Weighted clusters for the spin-1/2 ring-exchange model on the stacked honeycomb lattice, J = (1, 0.5), K = −0.2

Spins 1/2 sit on the infinite stacked honeycomb lattice (identical layers directly above each other). Its 3D cell has two sites (A1, A2), and A2(−1,0,0) is A2 shifted by (−1,0,0) cells. Each cell's five bonds form two symmetry classes:
class 1, J₁ = 1: A1–A2, A1–A2(−1,0,0), A1–A2(0,−1,0) (in a layer, making sheets)
class 2, J₂ = 0.5: A1–A1(0,0,1), A2–A2(0,0,1) (between layers, making chains)
H = Σ J Sᵢ·Sⱼ + K Σ R counts each bond once, with K = −0.2 and ħ = 1. Each cell has a term R on the rings A1–A1(0,0,1)–A2(−1,0,1)–A2(−1,0,0), A1–A1(0,0,1)–A2(0,−1,1)–A2(0,−1,0) and A1–A1(0,0,1)–A2(0,0,1)–A2. It is the cyclic permutation of the four spins plus its inverse. Bound the ground-state energy per site, e.

Bounds are rounded outwards (lower ones down, upper ones up), and a tiny safety margin can shift even round values. Unless stated otherwise, gaps and percentages come from the printed numbers.

Let c₁, c₂ be the means of ⟨S·S⟩ over each class and r that of ⟨R⟩ over the rings. Then e = 1.5 c₁ + 0.5 c₂ − 0.3 r. One bond has S·S = −3/4, 1/4 at total spin 0, 1, with levels −0.75, 0.25 in class 1; −0.375, 0.125 in class 2. R lies between −2 and 2. Term by term, e ≥ −(3/2) × 0.75 − 0.375 − (3/2) × 0.4 = −2.1000.

Any state bounds e from above. These repeat a unit along the given cell vectors, perhaps with commuting or disjoint gates on top, so that interval arithmetic can evaluate them on the infinite lattice.
optimized unit | repeated by | e ≤
four unentangled spins | (1,0,0) (0,1,0) (0,0,2) | −0.5 + 10⁻⁶
one 16-site cluster | (2,−2,0) (1,1,0) (0,0,2) | −0.6314
one 16-site cluster joined by three 4-site and two 2-site gates | (2,−2,0) (1,1,0) (0,0,2) | −0.6765

For Anderson's cluster bound, spread one cell's total couplings, 3 for c₁, 1 for c₂ and −0.6 for r, over the matching terms in a cluster, to make an operator W. Averaged over its symmetry copies, ⟨W⟩ = 2e in the ground state, so e ≥ λ/2 for its lowest eigenvalue λ. The weights can be tuned, and other terms added with weights that cancel over equivalent places, since neither changes that average. These are six of 37 clusters tried with tuned weights, each the best trade-off of bound and simplicity in its size range, except IV, picked as a weaker contrast:
I, a class-2 bond with four of its eight neighbours: A1, A1(0,0,1), A2, A2(0,0,1), A2(−1,0,0), A2(0,−1,0)
II, a class-2 bond with six of its eight neighbours: A1, A1(0,0,1), A2(−1,0,0), A2(0,−1,0), A2(−1,0,1), A2(0,−1,1), A2, A1(0,0,−1)
III, a square with seven of its twelve neighbours: A1, A2, A2(0,0,1), A1(0,0,1), A1(0,0,−1), A2(0,0,−1), A1(1,0,0), A1(0,1,0), A1(1,0,1), A1(0,1,1), A2(0,0,2)
IV, a square with eight of its twelve neighbours: A1, A2, A2(0,0,1), A1(0,0,1), A1(1,0,0), A1(0,1,0), A2(−1,0,0), A2(0,−1,0), A1(1,0,1), A1(0,1,1), A2(−1,0,1), A2(0,−1,1)
V, a class-2 bond with its eight neighbours and three further sites: A1, A1(0,0,1), A2, A2(0,0,1), A2(−1,0,0), A2(0,−1,0), A2(−1,0,1), A2(0,−1,1), A1(0,0,−1), A1(0,0,2), A2(0,0,−1), A2(−1,0,−1), A2(0,−1,−1)
VI, a class-2 bond with its eight neighbours and six further sites: A1, A1(0,0,1), A1(0,0,−1), A1(0,0,2), A2, A2(−1,0,0), A2(0,−1,0), A2(0,0,1), A2(−1,0,1), A2(0,−1,1), A2(0,0,−1), A2(−1,0,−1), A2(0,−1,−1), A2(0,0,2), A2(−1,0,2), A2(0,−1,2)

The table has certified lower bounds on e, with the number of free weights in brackets. The gap is from a row's best bound to the best trial state's energy, relative to 0.6015, that state's depth below the infinite-temperature energy −0.075.
cluster | sites | bonds by class | equal weights | tuned weights | added pair terms | added four-site terms | gap | seconds
I | 6 | 4+2 | −1.2868 | −1.0896 (3) | −1.0237 (6) | −1.0063 (11) | 55% | <0.1
II | 8 | 5+4 | −1.1168 | −0.9134 (4) | −0.8822 (11) | −0.8494 (64) | 29% | 0.3
III | 11 | 7+7 | −1.0375 | −0.8467 (11) | −0.8244 (31) | not run | 25% | 2
IV | 12 | 10+6 | −1.1081 | −0.9873 (3) | −0.9871 (6) | −0.9869 (44) | 52% | 2
V | 13 | 9+9 | −0.9100 | −0.8238 (7) | −0.8040 (18) | not run | 21% | 3
VI | 16 | 12+12 | −0.9234 | −0.8140 (5) | −0.7997 (12) | not run | 20% | 28
On VI, tuned weights close 44% of the gap from −0.9234 and added pair terms 5.8%. The 11 sites of III beat the 12 of IV by 0.1625.

Number the sites of VI from 1 to 16. Each row's terms share its weight evenly.
for | terms | equal weight | mean in a ground state of that W | tuned weight
c₁ | 1–5, 1–6, 1–7, 2–8, 2–9, 2–10 | 1.5 | −0.329 | 2.91
c₁ | 3–11, 3–12, 3–13, 4–14, 4–15, 4–16 | 1.5 | −0.345 | 0.09
c₂ | 1–2 | 1/12 | −0.124 | 0.8
c₂ | 1–3, 2–4 | 1/6 | −0.333 | 0.79
c₂ | 5–8, 6–9, 7–10 | 0.25 | −0.172 | −0.33
c₂ | 5–11, 6–12, 7–13, 8–14, 9–15, 10–16 | 0.5 | −0.558 | −0.26
r | 1–2–8–5, 1–2–9–6, 1–2–10–7 | −0.2 | 0.345 | −0.28
r | 2–4–14–8, 2–4–15–9, 2–4–16–10, 3–1–5–11, 3–1–6–12, 3–1–7–13 | −0.4 | 0.950 | −0.32
Equal weights let c₂ be −0.558 on 5–11 but −0.124 on the equivalent 1–2. Tuning gives these two terms the weights −0.043 and 0.80, and both means become −0.287 in a mixture of the tuned W's lowest states. For total Sᶻ = 0, 1, 2, 3, 4, W's lowest levels are −1.6284, −1.6272, −1.6248, −1.6168, −1.5909, and no other sector goes below the least of them. With these rounded weights, interval Cholesky factorization proves W ≥ −1.6284, so e ≥ −0.8142. The table's −0.8140 comes from a separate certificate, with the weights tuned to seven decimals.

That optimum still tells apart operators that the lattice makes equivalent. Added terms equalize the sets (a), (b) and (c) in turn, each the best of up to four tried, using four of the seven further free weights.
set | added terms | mean just before its turn | weight
(a) | S·S on 1–14, 1–15, 1–16, 2–11, 2–12, 2–13 | −0.127 | 0.06
(a) | S·S on 3–8, 3–9, 3–10, 4–5, 4–6, 4–7 | −0.218 | −0.06
(b) | S·S on 1–8, 1–9, 1–10, 2–5, 2–6, 2–7 | 0.176 | 0.02
(b) | S·S on 1–11, 1–12, 1–13, 2–14, 2–15, 2–16 | 0.167 | −0.52
(b) | S·S on 3–5, 3–6, 3–7, 4–8, 4–9, 4–10 | 0.203 | 0.5
(c) | S·S on 1–4, 2–3 | 0.121 | −0.1
(c) | S·S on 5–14, 6–15, 7–16, 8–11, 9–12, 10–13 | 0.190 | 0.1
The eight earlier weights are now 3.17, −0.17, 0.77, 0.79, −0.27, −0.29, −0.3, −0.3. With this rounding, W ≥ −1.6005, so e ≥ −0.8003, a gain of 0.0139. With unrounded weights, the three steps bring 44%, 38% and 18% of the gain. The table's −0.7997 comes from a separate certificate, with all twelve free weights tuned to seven decimals.

The best lower bound is the table's entry for VI with added pair terms, whose certificate isn't printed. So −0.7997 ≤ e ≤ −0.6765, which is 0.1765 to 0.2997 below the unentangled state's −0.5. Diagonalizing 20 sites with periods (2,−1,−2) (1,0,2) (1,−2,0) gives an uncertified −0.7732.
uncertified mean | optimum of cluster VI | best trial state | difference × coefficient in e
c₁ | −0.3485 | −0.3225 | 0.0390
c₂ | −0.2606 | −0.2542 | 0.0032
r | 0.4888 | 0.2189 | 0.0810
The last column adds up to 0.1232, which is cluster VI's gap.

Retuning cluster V, without added terms, at other values of K gives these bounds, beside its uncertified means:
K | e ≥ | c₁ | c₂ | r
−0.8 | −1.9001 | 0.25 | 0.25 | 2.00
−0.6 | −1.3001 | 0.25 | 0.25 | 2.00
−0.4 | −1.0146 | −0.29 | −0.28 | 0.73
0 | −0.7095 | −0.39 | −0.26 | 0.17
0.2 | −0.7723 | −0.33 | −0.17 | −0.62
0.6 | −1.3777 | −0.19 | −0.14 | −1.13
Used as a trial state at another K, the original ground state has energy e + (1.5 r)(K + 0.2), which can't be below that row's bound. Since e ≤ −0.6765, K = 0 gives r ≥ (−0.7095 + 0.6765)/0.3 ≥ −0.110 and K = −0.6 gives r ≤ (−1.3001 + 0.6765)/(−0.6) ≤ 1.040.